Two-electron density-matrix bounds for cyanamide (H₂NCN), (8e, 8o)

The model geometry is Cs, with these bond lengths in Å: C–N1 1.33; C–N2 1.16; N1–H1, N1–H2 1.01. Angles: N1–C–N2 180°, H1–N1–C 118°, H1–N1–H2 116°. H is the Coulomb Hamiltonian of 8 electrons in the 8 natural orbitals of a ¹A′ CASSCF/cc-pVDZ solution, with 7 inner orbitals (6 a′, 1 a″) kept full. This finite model is defined by its integrals in double precision, and its lower bounds say nothing about the continuum.

Orbitals (Cs labels; main atomic weights):
1 (a′): σ(C–N1); N1 2p 46%, C 2s 25%
2 (a′): σ(C–N2); N2 2p 57%, C 2p 23%
3 (a′): π(C–N2); N2 2p 59%, C 2p 38%
4 (a″): π(C–N2); N2 2p 52%, C 2p 47%
5 (a″): π*(C–N2); C 2p 49%, N2 2p 48%
6 (a′): π*(C–N2); C 2p 52%, N2 2p 40%
7 (a′): σ*(C–N); C 2s 53%, N2 2p 18%
8 (a′): σ*(C–N); C 2p 46%, N1 2p 18%, N1 2s 12%

The determinant Φ with occupations |22220000⟩ lies at −147.9205 hartree. E is H's lowest singlet eigenvalue, in millihartree (mEh) from there, and −E will be called the correlation energy. How closely does each positivity condition bound E, and what does it forbid?

Energy bounds are rounded outwards (lower ones down, upper ones up). The gaps and percentages that follow come from the printed numbers, and are rounded down where marked ≥.

⟨H⟩ is linear in the one- and two-electron density matrices (the moments), so its minimum under conditions that every state obeys is a lower bound, here certified in interval arithmetic. The minimizing moments are called the optimum. With annihilators a, occupations n = a†a and their total N, ⟨B†B⟩ ≥ 0 for any linear combination B of monomials aa (D), a†a† (Q) or a†a (G). For aaa (T1) or a†aa (T2), the three-electron terms cancel in ⟨B†B + BB†⟩ ≥ 0. The moments are spin-invariant, and obey the sum rules ⟨X(N − 8)⟩ = ⟨XS_z⟩ = 0 for X = 1 or a†a. So the 8 electrons form 10 singlet and 18 triplet pairs, as do the 8 holes. The 616 distinct moments fill blocks of these sizes.
operators | A′ | A″
D, Q, spin 0 | 24 | 12
D, Q, spin 1 | 16 | 12
G, spin 0 | 40 | 24
G, spin 1 | 40 | 24
T1, spin 1/2 | 94 | 74
T1, spin 3/2 | 26 | 30
T2, spin 1/2 | 288 | 224
T2, spin 3/2 | 120 | 104

H couples Φ by V = 247 mEh to a function with occupations |22111100⟩ that lies Δ = 1277 above it, so those two alone reach about Δ/2 − √(V² + Δ²/4) = −46. Full CI (924 ¹A′ functions) gives a state Ψ with the leading weights |22220000⟩ 0.929, |22111100⟩ 0.017, |22202000⟩ 0.015, |22020200⟩ 0.012, |21211010⟩ 0.0057, |21120110⟩ 0.0055 and occupations 1.986, 1.980, 1.947, 1.940, 0.060, 0.053, 0.024, 0.010. Ψ proves E ≤ −139.185 and is numerically exact, so a lower bound's gap to that is its own slack. Among cheaper upper bounds, CISD (87 functions) gives −129.9, CISDT (299 functions) gives −130.2 and CISDTQ (625 functions) gives −138.97.

In the ladder, Pauli caps each spin orbital at one electron. An eigenvalue is the least value of a condition's mean square over B with coefficients of norm 1, and the last column has those below −10⁻⁵ of the next two conditions, at each optimum.
conditions | E ≥ | gap | gap over −E | seconds | eigenvalues
D | −5716 | 5576.815 | 4007% | 0.3 | Q −3.0, G −12
D+Pauli | −3039 | 2899.815 | 2083% | 0.3 | Q −1.0, G −4.8
DQ | −786 | 646.815 | 465% | 0.3 | G −1.3, T1 −0.27
DG | −157.16 | 17.975 | 13% | 0.7 | Q −0.043, T1 −0.041
DQG | −151.35 | 12.165 | 8.7% | 0.7 | T1 −0.0056, T2 −0.0076
DQG+T1 | −144.12 | 4.935 | 3.5% | 1.5 | T2 −0.0020
DQG+T2 | −139.980 | 0.795 | 0.57% | 8.0 | –
DQG+T1+T2 | −139.980 | 0.795 | 0.57% | 9.3 | –

D alone lets orbital 1 [σ(C–N1)] hold 3.94 electrons, and Pauli closes 48% of the D gap.

The D+Pauli optimum violates Q, for example on orbital 1 [σ(C–N1)]. For B = a†₁↑a†₁↓, B†B = (1−n₁↑)(1−n₁↓) = 1 − n₁↑ − n₁↓ + n₁↑n₁↓ has the mean 0.006 in Ψ, but −0.974 in that optimum. In all, Q closes 78% of the D+Pauli gap. Imposing this inequality alone gives E ≥ −2517, or 23% of the gain from Q.

The DQ optimum violates G, for example on orbitals 3, 4 [π(C–N2)] and 5, 6 [π*(C–N2)]. Take B₁ = a†₆↓a₃↓, B₂ = a†₃↑a₆↑ and B₃ = a†₄↑a₅↑.
rounded mean of | Ψ | DQ
B₁†B₁ = n₃↓(1−n₆↓) = n₃↓ − n₃↓n₆↓ | 0.971 | 0.880
B₂†B₂ = (1−n₃↑)n₆↑ = n₆↑ − n₃↑n₆↑ | 0.025 | 0.120
B₃†B₃ = (1−n₄↑)n₅↑ = n₅↑ − n₄↑n₅↑ | 0.028 | 0.120
B₁†B₂ = a†₃↓a₆↓a†₃↑a₆↑ = a†₃↑a†₃↓a₆↓a₆↑ | −0.113 | −0.334
B₁†B₃ = a†₃↓a₆↓a†₄↑a₅↑ = −a†₃↓a†₄↑a₆↓a₅↑ | 0.076 | 0.364
B₂†B₃ = a†₆↑a₃↑a†₄↑a₅↑ = −a†₄↑a†₆↑a₅↑a₃↑ | −0.021 | 0.000
For B = B₁ + B₂ − B₃, the last column gives ⟨B†B⟩ = 0.880 + 0.120 + 0.120 − 2×0.334 − 2×0.364 − 2×0.000 = −0.276, against 0.688 in Ψ. In all, G closes 98% of the DQ gap. Imposing this 3×3 block alone gives E ≥ −756, or 4.7% of the gain from G. All of G on these 4 orbitals gives E ≥ −613, or 27% of that gain.

The DG optimum violates Q, for example on orbitals 3 [π(C–N2)] and 6 [π*(C–N2)]. Take B₁ = a†₆↑a†₆↓ and B₂ = a†₃↑a†₃↓.
rounded mean of | Ψ | DG
B₁†B₁ = (1−n₆↑)(1−n₆↓) = 1 − n₆↑ − n₆↓ + n₆↑n₆↓ | 0.961 | 0.960
B₂†B₂ = (1−n₃↑)(1−n₃↓) = 1 − n₃↑ − n₃↓ + n₃↑n₃↓ | 0.014 | 0.012
B₁†B₂ = a₆↓a₆↑a†₃↑a†₃↓ = a†₃↑a†₃↓a₆↓a₆↑ | −0.113 | −0.130
In the last column the cross term's size exceeds the Cauchy–Schwarz limit √(0.960×0.012) = 0.107. For B = B₁ + 6B₂, ⟨B†B⟩ = 0.960 + 36×0.012 − 12×0.130 = −0.168, against 0.109 in Ψ. In all, Q closes 32% of the DG gap. Imposing this 2×2 block alone gives E ≥ −156.97, or 3.3% of the gain from Q. All of Q on these 2 orbitals gives E ≥ −156.96, or 3.4% of that gain.

The DQG optimum violates T1, for example on orbitals 1 [σ(C–N1)], 6 [π*(C–N2)] and 7, 8 [σ*(C–N)]. Take B₁ = a₇↑a₆↑a₁↓ and B₂ = a₈↑a₆↑a₁↓ (braces are anticommutators).
rounded mean of | Ψ | DQG
{B₁†, B₁} = n₁↓n₆↑n₇↑ + (1−n₁↓)(1−n₆↑)(1−n₇↑) = 1 − n₁↓ − n₆↑ − n₇↑ + n₁↓n₆↑ + n₁↓n₇↑ + n₆↑n₇↑ | 0.0047 | 0.0023
{B₂†, B₂} = n₁↓n₆↑n₈↑ + (1−n₁↓)(1−n₆↑)(1−n₈↑) | 0.0037 | 0.0004
{B₁†, B₂} = [n₁↓n₆↑ − (1−n₁↓)(1−n₆↑)]a†₇↑a₈↑ = −(1 − n₁↓ − n₆↑)a†₇↑a₈↑ | −0.0033 | −0.0029
In the last column the cross term's size exceeds the Cauchy–Schwarz limit √(0.0023×0.0004) = 0.0010. For B = B₁ + B₂, ⟨B†B + BB†⟩ = 0.0023 + 0.0004 − 2×0.0029 = −0.0031, against 0.0018 in Ψ. In all, T1 closes 59% of the DQG gap. Imposing this 2×2 block alone gives E ≥ −151.29, or 0.8% of the gain from T1. All of T1 on these 4 orbitals gives E ≥ −151.18, or 2.4% of that gain.

The DQG optimum violates T2, for example on orbitals 1 [σ(C–N1)], 3 [π(C–N2)] and 7, 8 [σ*(C–N)]. Take B₁ = a†₃↓a₇↑a₁↑ and B₂ = a†₃↓a₈↑a₁↑.
rounded mean of | Ψ | DQG
{B₁†, B₁} = n₁↑(1−n₃↓)n₇↑ + (1−n₁↑)n₃↓(1−n₇↑) = n₃↓ − n₁↑n₃↓ + n₁↑n₇↑ − n₃↓n₇↑ | 0.0064 | 0.0048
{B₂†, B₂} = n₁↑(1−n₃↓)n₈↑ + (1−n₁↑)n₃↓(1−n₈↑) | 0.0037 | 0.0005
{B₁†, B₂} = [n₁↑(1−n₃↓) − (1−n₁↑)n₃↓]a†₇↑a₈↑ = (n₁↑ − n₃↓)a†₇↑a₈↑ | −0.0037 | −0.0037
In the last column the cross term's size exceeds the Cauchy–Schwarz limit √(0.0048×0.0005) = 0.0015. For B = B₁ + B₂, ⟨B†B + BB†⟩ = 0.0048 + 0.0005 − 2×0.0037 = −0.0021, against 0.0027 in Ψ. In all, T2 closes 93% of the DQG gap. Imposing this 2×2 block alone gives E ≥ −151.30, or 0.4% of the gain from T2. All of T2 on these 4 orbitals gives E ≥ −151.11, or 2.1% of that gain.

T2 closes 84% of the DQG+T1 gap. Its eigenvalue −0.0020 at that optimum belongs to B = 0.55 n₆↑a₃↑ − 0.36 a†₅↑a₆↑a₄↑ + 0.31 n₆↓a₃↑ + 0.24 a†₆↓a₆↑a₃↓ − 0.21 a†₅↓a₆↑a₄↓ + …

The optima's moments, here and above, are uncertified. In this selection, n with no arrow counts both spins, and S is an orbital's spin.
rounded mean of | Ψ | DQG+T1+T2 | DQG+T1 | DQG | DQ
n₁ | 1.986 | 1.986 | 1.985 | 1.982 | 1.917
n₂ | 1.980 | 1.979 | 1.978 | 1.976 | 1.759
n₃ | 1.947 | 1.945 | 1.942 | 1.941 | 1.759
n₄ | 1.940 | 1.939 | 1.936 | 1.933 | 1.760
n₅ | 0.060 | 0.061 | 0.065 | 0.068 | 0.240
n₆ | 0.053 | 0.055 | 0.057 | 0.060 | 0.241
n₇ | 0.024 | 0.025 | 0.027 | 0.027 | 0.230
n₈ | 0.010 | 0.010 | 0.010 | 0.013 | 0.094
a†₅↑a†₅↓a₄↓a₄↑ | −0.125 | −0.126 | −0.129 | −0.127 | −0.332
a†₆↑a†₆↓a₃↓a₃↑ | −0.113 | −0.114 | −0.117 | −0.115 | −0.334
a†₇↑a†₇↓a₂↓a₂↑ | −0.042 | −0.042 | −0.044 | −0.035 | −0.234
S₃·S₆ | −0.014 | −0.014 | −0.016 | −0.015 | −0.003
S₄·S₅ | −0.014 | −0.014 | −0.015 | −0.015 | −0.002

So −139.980 ≤ E ≤ −139.185. CISD provably holds at least 129.9/151.35 ≥ 85.8% of the correlation energy by DQG, and 129.9/139.980 ≥ 92.7% by DQG+T1+T2.